Ground-space overlaps and the gap of a qubit chain with a matrix-product ground state

On an infinite chain with the states |0⟩, |1⟩, Ω has amplitudes ⋯A(s₁)A(s₂)⋯, where
A(0) = [[1,0], [−2,2]]
A(1) = [[1,2], [1,0]]
In H = Σhᵢ, each h projects 3 adjacent sites on the kernel of their density matrix in Ω. Bound the bulk gap Δ.

All bounds are rounded outwards (lower ones down, upper ones up). Percentages come from the printed bounds.

The entries of A(s₁)A(s₂)A(s₃) give the 3-site states that occur in Ω:
(1,1): |000⟩ + |001⟩ − 3|010⟩ + 3|011⟩ − 11|100⟩ + |101⟩ − |110⟩ + 5|111⟩
(1,2): 2|001⟩ + 4|010⟩ + 2|011⟩ + 8|100⟩ − 6|101⟩ + 4|110⟩ + 6|111⟩
(2,1): −14|000⟩ − 2|001⟩ + 8|010⟩ − 4|011⟩ + |100⟩ + |101⟩ − 3|110⟩ + 3|111⟩
(2,2): 8|000⟩ − 12|001⟩ − 8|010⟩ + 2|101⟩ + 4|110⟩ + 2|111⟩
They span 4 of 8 dimensions. Products of length 2 span all 2×2 matrices and 3 sites have exactly 4 zero-energy states. So on any longer stretch those differ only by their end indices, and Ω is the infinite chain's only one.

Lower bounds. Let εₘ be the least nonzero level of m consecutive terms with open ends. Terms more than 2 apart commute, so their products are ≥ 0, and ‖h‖ ≤ 1. Squaring the block and adding its translates, as Knabe did, then gives Δ ≥ (mεₘ − 2²)/(m − 2). Gosset and Mozgunov's weights j(m + 1 − j) on the terms give (225/196)(ε₈ − 8/15) at m = 8. A semidefinite program also finds a γ for which H² − γH splits into positive m-term pieces and positive distant products, so Δ ≥ γ.
m | largest matrix | εₘ ≥ | Knabe | Gosset–Mozgunov | unknowns in the program | γ | seconds
3 | 32 | 0.6033 | none | none | 78 | 0.5218 | 0.02
4 | 64 | 0.5706 | none | none | 406 | 0.52585 | 0.06
5 | 128 | 0.5559 | none | none | 1830 | 0.52665 | 2
6 | 256 | 0.5481 | none | none | – | not run | 0.04
7 | 512 | 0.5434 | none | none | – | not run | 0.2
8 | 1024 | 0.5402 | 0.0536 | 0.00788 | – | not run | 1

The transfer map E(X) = ΣA(s)XA(s)ᵀ is [[2,2,2,4], [−1,2,2,0], [−1,2,2,0], [5,−4,−4,4]] on X₁₁,X₁₂,X₂₁,X₂₂. From x²(x − 2)(x − 8) = 0 its top eigenvalue is λ = 8, with left eigenvector L = [[2,−1], [−1,2]] and right R = [[4,−1], [−1,7]]. The next in modulus is 2, so the correlation length is 0.721.

Inner products of n-site ground states are entries of Eⁿ:
E²: [[20,−4,−4,24], [−6,6,6,−4], [−6,6,6,−4], [38,−22,−22,36]]
E³: [[168,−72,−72,176], [−44,28,28,−40], [−44,28,28,−40], [300,−156,−156,296]]
E⁴: [[1360,−656,−656,1376], [−344,184,184,−336], [−344,184,184,−336], [2392,−1208,−1208,2384]]
E⁵: [[10912,−5408,−5408,10944], [−2736,1392,1392,−2720], [−2736,1392,1392,−2720], [19120,−9584,−9584,19104]]
They fix δ = ‖G_XY G_YZ − G_XYZ‖, where G projects on the zero-energy states of adjacent stretches X, Y, Z. Following Fannes, Nachtergaele and Werner, cover the chain by blocks XY of m terms, s = |X| = |Z| sites apart. Each is at least εₘ(1 − G), and those projectors add up to an operator with gap at least 1 − 2δ. Averaging over the s placements gives Δ ≥ (s/m)εₘ(1 − 2δ):
3+2+3 sites: δ ≤ 0.258, Δ ≥ (3/3)·0.6033·0.484 ≥ 0.291
3+3+3 sites: δ ≤ 0.0648, Δ ≥ (3/4)·0.5706·0.8704 ≥ 0.372
4+3+4 sites: δ ≤ 0.0631, Δ ≥ (4/5)·0.5559·0.8738 ≥ 0.388
4+4+4 sites: δ ≤ 0.0158, Δ ≥ (4/6)·0.5481·0.9684 ≥ 0.353
5+4+5 sites: δ ≤ 0.0157, Δ ≥ (5/7)·0.5434·0.9686 ≥ 0.375
5+5+5 sites: δ ≤ 0.00392, Δ ≥ (5/8)·0.5402·0.99216 ≥ 0.334
Nachtergaele's martingale method instead sorts an excitation by the leftmost site Z at which it leaves the ground space. If YZ has n sites and m terms, X is infinite and δ√n < 1, then Δ ≥ εₘ(1 − δ√n)²/m:
∞+4+1 sites: δ ≤ 0.0185, δ√5 ≤ 0.042, Δ ≥ 0.6033·0.958²/3 ≥ 0.184
∞+5+1 sites: δ ≤ 0.00463, δ√6 ≤ 0.012, Δ ≥ 0.5706·0.988²/4 ≥ 0.139
∞+6+1 sites: δ ≤ 0.00116, δ√7 ≤ 0.004, Δ ≥ 0.5559·0.996²/5 ≥ 0.110
∞+7+1 sites: δ ≤ 0.00029, δ√8 ≤ 0.001, Δ ≥ 0.5481·0.999²/6 ≥ 0.0911
∞+8+1 sites: δ ≤ 0.000073, δ√9 ≤ 0.001, Δ ≥ 0.5434·0.999²/7 ≥ 0.0774
∞+9+1 sites: δ ≤ 0.000019, δ√10 ≤ 0.001, Δ ≥ 0.5402·0.999²/8 ≥ 0.0673

One site has density matrix [[22,−7], [−7,10]]/32. A single mode Σₓe^(ikx)(Oₓ − ⟨O⟩)Ω is orthogonal to Ω, so Δ is at most its energy f/S, where f and S are the Fourier sums over all x of ⟨O₀†HOₓ⟩ and of the connected Cₓ = ⟨O₀†Oₓ⟩. Leaving out each O that repeats a bound:
O | ⟨O⟩ | C₀, C₁, C₂ | f | k | S | Δ ≤
|0⟩⟨0| | 11/16 | 55/256, −9/256, 0 | 0.295 − 0.128 cos k + 0.0171 cos 2k | π/3 | 23/128 | 1.24
|0⟩⟨1| | −7/32 | 271/1024, 99/1024, 9/256 | 0.430 + 0.128 cos k + 0.0262 cos 2k | 0 | 565/1024 | 1.06
|1⟩⟨0| | −7/32 | 655/1024, 99/1024, 9/256 | 1.49 + 0.366 cos k + 0.0421 cos 2k | 0 | 949/1024 | 2.05
Optimizing a plane wave of one tensor that replaces the A's on 1, 2, 3, 4, 5, 6 sites (4, 8, 16, 32, 64, 128 parameters, 0.06 s) gives Δ ≤ 0.52703, 0.52687, 0.52685, 0.52685, 0.52685, 0.52685 at k = 0.

So 0.52665 ≤ Δ ≤ 0.52685, a width of 0.038% of the upper bound. Overlapping blocks reach 74% of the upper bound, and the martingale method 35%.